A two-dimensional donor in a disc with a magnetic field and a Robin wall: local-energy bounds

In effective atomic units, H = ½(−i∇ + A)² − 2/r acts in the 2D continuum region r < 1.5, with ∂ψ/∂r = ½ψ at r = 1.5. The vector potential A_φ = 2r describes a uniform field B = 4. States go as e^(imφ). Bound E, the second level with m = 0, from both sides. Levels are counted within that sector.

Bounds are rounded outwards (lower ones down, upper ones up). Gaps come from the printed numbers.

Here ½(m/r + A_φ)² = 2r².

Put r = 1.5x and write the radial function as f(x). On 0 < x < 1,
  Hf = [−4x f″ − 4f′ − (24 − 81x³)f]/(18x).
The boundary condition is f′(1) = (3/4)f(1). Any such f with one simple node and a bounded local energy e = Hf/f is the second eigenfunction of H − e, with eigenvalue 0, so E lies between the extremes of e. The node is put at x = 3/13. For e to stay finite, f needs f′(0) = −6f(0) (the cusp) and f″(3/13) = −(13/3)f′(3/13).

The simplest choice is f = 11961 − 71766x + 92502x² − 24050x³ − 10647x⁴ = (3 − 13x)(3987 − 6645x + 2039x² + 819x³). Then e = (26928 − 33784x + 101097x² − 179415x³ + 55053x⁴ + 22113x⁵)/(23922 − 39870x + 12234x² + 4914x³), which is least at x = 1 and greatest near x = 0.62, so −6.68 ≤ E ≤ 2.42.

Degree 5 allows:
  f = (3 − 13x)(711 − 1185x + 202x² + 762x³ − 390x⁴) = 2133 − 12798x + 16011x² − 340x³ − 11076x⁴ + 5070x⁵,
  f′ = −12798 + 32022x − 1020x² − 44304x³ + 25350x⁴,
  f″ = 32022 − 2040x − 132912x² + 101400x³,
  18x·Hf = 50976x − 372024x² + 889797x³ − 1277814x⁴ + 1175211x⁵ − 27540x⁶ − 897156x⁷ + 410670x⁸,
  e = (5664 − 16792x + 26101x² − 28875x³ + 5454x⁴ + 20574x⁵ − 10530x⁶)/(4266 − 7110x + 1212x² + 4572x³ − 2340x⁴).
Expand both polynomials in x^j(1 − x)^(6 − j):
j | numerator | denominator | ratio
0 | 5664 | 4266 | 1.33
1 | 17192 | 18486 | 0.93
2 | 27101 | 29652 | 0.91
3 | 20889 | 23640 | 0.88
4 | −7525 | 11538 | −0.65
5 | −715 | 3930 | −0.18
6 | 1596 | 600 | 2.66
The denominators are positive, so f has no other zero and e is a weighted mean of the ratios. Rows 4 and 6, rounded outwards, prove −0.66 ≤ E ≤ 2.66. Subdivision sharpens that to 0.35 ≤ E ≤ 2.66, with e least near x = 0.72.

Degree 6 does better:
  f = (3 − 13x)(828 − 1380x + 185x² + 1173x³ − 966x⁴ + 260x⁵) = 2484 − 14904x + 18495x² + 1114x³ − 18147x⁴ + 13338x⁵ − 3380x⁶,
  f′ = −14904 + 36990x + 3342x² − 72588x³ + 66690x⁴ − 20280x⁵,
  f″ = 36990 + 6684x − 217764x² + 266760x³ − 101400x⁴,
  18x·Hf = 61776x − 483984x² + 1335876x³ − 2105496x⁴ + 1664703x⁵ + 171354x⁶ − 1469907x⁷ + 1080378x⁸ − 273780x⁹,
  e = (6864 − 24032x + 44292x² − 42012x³ + 2915x⁴ + 31671x⁵ − 26082x⁶ + 7020x⁷)/(4968 − 8280x + 1110x² + 7038x³ − 5796x⁴ + 1560x⁵).
Expand both polynomials in x^j(1 − x)^(7 − j):
j | numerator | denominator | ratio
0 | 6864 | 4968 | 1.382
1 | 24016 | 26496 | 0.906
2 | 44244 | 55758 | 0.794
3 | 59208 | 62268 | 0.951
4 | 37387 | 41736 | 0.896
5 | 14928 | 17628 | 0.847
6 | 3273 | 4530 | 0.723
7 | 636 | 600 | 1.060
Rows 6 and 0, rounded outwards, prove 0.722 ≤ E ≤ 1.382. Subdivision sharpens that to 0.857 ≤ E ≤ 1.382, with e least near x = 0.79.

The next level in the sector is Δ ≈ 5.37 higher. Polynomials that share a numerical solution's node, near x = 0.2332, are fitted to flatten e about its energy. Checked exactly, they give:
degree | lower | upper | gap/Δ | seconds
6 | 0.83 | 1.01 | 0.034 | 0.01
8 | 0.9091 | 0.9112 | 3.9e-4 | 0.02
10 | 0.91008 | 0.91021 | 2.4e-5 | 0.03
12 | 0.9101345 | 0.9101420 | 1.4e-6 | 0.04
15 | 0.9101382123 | 0.9101382183 | 1.1e-9 | 0.06

At E ≈ 0.9101 the eigenfunction's series begins 1 − 6x + 7.98x² − 2.59x³ + 0.194x⁴ − 4.48x⁵, and f/2484 begins 1 − 6x + 7.45x² + 0.448x³ − 7.31x⁴ + 5.37x⁵. The printed f of degree 6 has ⟨r⟩ ≈ 1.051, against 1.051 for the eigenfunction (both uncertified). Its bounds are 0.098 Δ apart, while its mean energy is only 2.1e-5 Δ below E (from unrounded values). With the node held at 3/13, the fit of degree 15 gives only 0.88 ≤ E ≤ 1.31, a gap of 0.080 Δ.

Local-energy bounds on the lowest level at five values of m:
m | lower | upper
1 | 2.5859 | 2.5860
0 | −7.8218 | −7.8217
−1 | −1.4141 | −1.4140
−2 | −1.3585 | −1.3584
−3 | −1.2629 | −1.2628
So E lies above the lowest levels of m = 0, −1, −2 and −3, and below every level of m = 1.